An image state above a dielectric film

A film of thickness d = 5 and permittivity 3 lies on a metal, so v = 0.125/z + 0.1875Σ (−0.5)ⁿ⁻¹/(z + 5n) over n ≥ 1. In atomic units H = −½ d²/dz² + V on the continuum z > 0, with a hard wall at 0 and V = −v. Enclose E, the lowest level.

Bounds are rounded outwards (lower ones down, upper ones up), and coefficients so as to raise the parabola. Gaps and percentages come from the printed numbers.

Near 0, v ≈ 0.125/z + 0.03041, and far out v ≈ 0.25/z − (5/12)/z². Since V ≥ −0.25/z, the Coulomb level with no nodes, n = 1, gives E ≥ −0.25²/(2·1²) = −1/32. V is concave in z², so it lies below the parabola −0.02663 + 0.00005712z² that touches at z = 12. Its frequency is ω = √0.00011424, so E ≤ −0.02663 + 1.5ω ≤ −0.01059.

The positive function ψ = z (z + 4.6)^(0.299) exp(−0.19z) has
  Hψ/ψ = V − 0.01805 + 0.125/z + 0.12181/(z + 4.6) + 0.1047995/(z + 4.6)².
Interval arithmetic shows that this exceeds −0.0185 everywhere, so by Barta's theorem E does too.
Some values, each from the unrounded v:
z | z·v | V | parabola | Hψ/ψ
0.3 | 0.134 | −0.445 | −0.0266 | −0.0173
0.9 | 0.148 | −0.164 | −0.0266 | −0.0178
2 | 0.167 | −0.0835 | −0.0264 | −0.0182
4 | 0.189 | −0.0472 | −0.0257 | −0.0184
7 | 0.206 | −0.0295 | −0.0238 | −0.0184
9 | 0.214 | −0.0237 | −0.0220 | −0.0184
10 | 0.216 | −0.0216 | −0.0209 | −0.0184
20 | 0.231 | −0.0116 | −0.00378 | −0.0182
40 | 0.240 | −0.00600 | 0.0648 | −0.0181

Temple's E ≥ ⟨H⟩ − variance/(ρ − ⟨H⟩) needs a floor ρ under all but one level. Counting nodes in a staircase below V gives ρ = −0.006. The trial φ = z (1 + 0.105z)exp(−0.23z) has Hφ = z (0.008725 − 0.00277725z)exp(−0.23z) + (V + 0.125/z)φ, so ⟨H⟩ ≈ 0.01470 − 0.03301 = −0.01831, the first term being kinetic, with variance 6.10e-7. Subtracting 6.10e-7/0.0123 gives E ≥ −0.01836.

Lehmann's and Ritz's bounds from z (1 + (α − 0.125)z)exp(−αz), with a geometric sequence of α chosen afresh in each row. The moments (uncertified) are Ritz's, and the variance is that of the mixture with the highest Temple bound. Gaps are relative to the binding at the best upper bound.
functions | first α | ratio | ⟨z⟩ | ⟨v⟩ | variance | lower | upper | gap/binding | seconds, given the α
1 | 0.23 | – | 8.42 | 0.0330 | 6.1e-7 | −0.018356 | −0.018305 | 0.0028 | 0.02
2 | 0.2 | 1.5 | 8.86 | 0.0320 | 1.4e-8 | −0.0183399 | −0.0183386 | 7.1e-5 | 0.01
3 | 0.11 | 2 | 8.84 | 0.0320 | 3.0e-9 | −0.01833897 | −0.01833884 | 7.1e-6 | 0.02
5 | 0.2 | 1.3 | 8.84 | 0.0320 | 3.6e-11 | −0.01833886300 | −0.01833886205 | 5.2e-8 | 0.03

So −0.01833886300 ≤ E ≤ −0.01833886205. Half of the variance comes from z < 15 with one function, and from z < 23 with 5. Relative to the binding energy, the earlier lower bounds fall short of the best upper one by 70% (Coulomb) and 0.88% (Barta). The state is bound by about 499 meV, 0.47 nm above the wall on average.

Some low levels:
level | parabola | lower | upper
1 | −0.01059 | −0.018339 | −0.018338
2 | −0.00238 | −0.005812 | −0.005811
3 | −0.001004 | −0.002833 | −0.002832
4 | −0.000546 | −0.001673 | −0.001672
The first two levels' upper bounds give binding energies in the ratio 3.2, against 4 for 1/z.